Lowest level of a decomino with attractive walls

· · · A · ·
· B C D E F
G H I J · ·

In the union of these 10 unit squares, a particle has the energy ∫|∇ψ|² + ∮αψ², so that ∂ψ/∂n + αψ = 0 on the boundary. Here α = −2 on every wall. Bound the lowest eigenvalue λ, in the continuum. Where is the coarse lower bound's slack?

Bounds are rounded outwards (lower ones down, upper ones up). Gaps come from the printed bounds.

A constant ψ gives λ ≤ (−2×18)/10 = −18/5. Along a straight run of squares, the energy per unit probability is at least the lowest level of an interval with the same length and end coefficients.

direction | runs | length | α at the ends | level ≥
along x | A | 1 | −2, −2 | −5.7570
along x | BCDEF | 5 | −2, −2 | −4.0008
along x | GHIJ | 4 | −2, −2 | −4.0054
along y | ADJ | 3 | −2, −2 | −4.0388
along y | BH, CI | 2 | −2, −2 | −4.2657
along y | E, F, G | 1 | −2, −2 | −5.7570

No square's two runs are cheaper than A's, so slicing gives λ ≥ −9.7958.

From above, try a piecewise bilinear ψ with these corner values:

 ·  ·  ·  1  1  ·  ·
 ·  0  0  0  0  2 17
 0  0  0  0  0  2 17
 0  0  0  0  0  ·  ·

Summed over A to J, ∫|∇ψ|² = (6 + 0 + 0 + 0 + 24 + 1350 + 0 + 0 + 0 + 0)/6 = 230 and ∫ψ² = (12 + 0 + 0 + 0 + 48 + 3924 + 0 + 0 + 0 + 0)/36 = 332/3. The integral of ψ² is 1534/3 where α = −2. So λ ≤ −1189/166 ≤ −7.162.

Hersch's method gives each shared edge its own number p, and adds p∫ψ² over that edge to the energy on one side and −p∫ψ² on the other, which changes nothing in total. Each square then separates into intervals with these Robin coefficients at their ends (α at walls), and λ is at least the lowest square's level. The table gives each interval's two coefficients and its ground state, with rounded constants and coordinates measured within the square, and adds up the exact levels, each rounded down.

square | x ends: ground state | y ends: ground state | level ≥
A | (−2, −2): cosh(2.40x − 1.2) | (2.006, −2): sinh(2.00y + 3.2) | −5.7570 − 3.9996 = −9.7566
B | (−2, −1.952): cosh(2.38(1−x) − 1.2) | (1.035, −2): cosh(2.02y + 0.57) | −5.6639 − 4.0915 = −9.7554
C | (1.952, −2.388): cosh(2.39x + 1.1) | (1.631, −2): cosh(2.01y + 1.1) | −5.7219 − 4.0300 = −9.7519
D | (2.388, −2.394): cosh(2.39x + 3.3) | (2.004, −2.006): cosh(2.01y + 3.8) | −5.7315 − 4.0242 = −9.7557
E | (2.394, −2.006): sinh(2.00x + 1.2) | (−2, −2): cosh(2.40y − 1.2) | −3.9977 − 5.7570 = −9.7547
F | (2.006, −2): sinh(2.00x + 3.2) | (−2, −2): cosh(2.40y − 1.2) | −3.9996 − 5.7570 = −9.7566
G | (−2, 2.006): sinh(2.00(1−x) + 3.2) | (−2, −2): cosh(2.40y − 1.2) | −3.9996 − 5.7570 = −9.7566
H | (−2.006, −1.553): cosh(2.26(1−x) − 0.84) | (−2, −1.035): cosh(2.16(1−y) − 0.52) | −5.0986 − 4.6566 = −9.7552
I | (1.553, −2.131): cosh(2.14x + 0.92) | (−2, −1.631): cosh(2.27(1−y) − 0.90) | −4.5813 − 5.1732 = −9.7545
J | (2.131, −2): sinh(2.00x + 1.7) | (−2, −2.004): cosh(2.40y − 1.2) | −3.9905 − 5.7650 = −9.7555

Hence λ ≥ −9.7566, set by A, F and G. Subdividing tightens this. Each row below uses the optimal p on its grid for the lower bound, and Rayleigh–Ritz with piecewise biquadratic functions for the upper one. Graded parts grow as 1:3:5:… from both ends.

parts per side | numbers p | functions | lower | upper | gap/(−upper) | time
1 | 11 | 59 | −9.7565 | −9.6860 | 0.73% | 9 ms
2 equal | 62 | 197 | −9.7560 | −9.7459 | 0.10% | 20 ms
4 graded | 284 | 713 | −9.7558 | −9.7540 | 0.018% | 50 ms
8 graded | 1208 | 2705 | −9.75567 | −9.75553 | 0.0014% | 0.2 s
16 graded | 4976 | 10529 | −9.755652 | −9.755638 | 0.00014% | 0.6 s

With undivided squares, the best p makes all 10 levels equal, and their Lagrange multipliers act as probabilities. On the best trial state the 10 inequalities have a total slack of −9.755638 − (−9.7565) ≈ 0.00086. The shares, uncertified, are:

square | multiplier | trial probability | slack
F | 97.0% | 97.7% | 1.1%
E | 1.8% | 1.7% | 26.5%
A | 1.2% | 0.6% | 18.1%
D | <0.1% | <0.1% | 50.6%
C | <0.1% | <0.1% | 0.8%
J | <0.1% | <0.1% | 2.9%
the other four together | <0.1% | <0.1% | <0.1%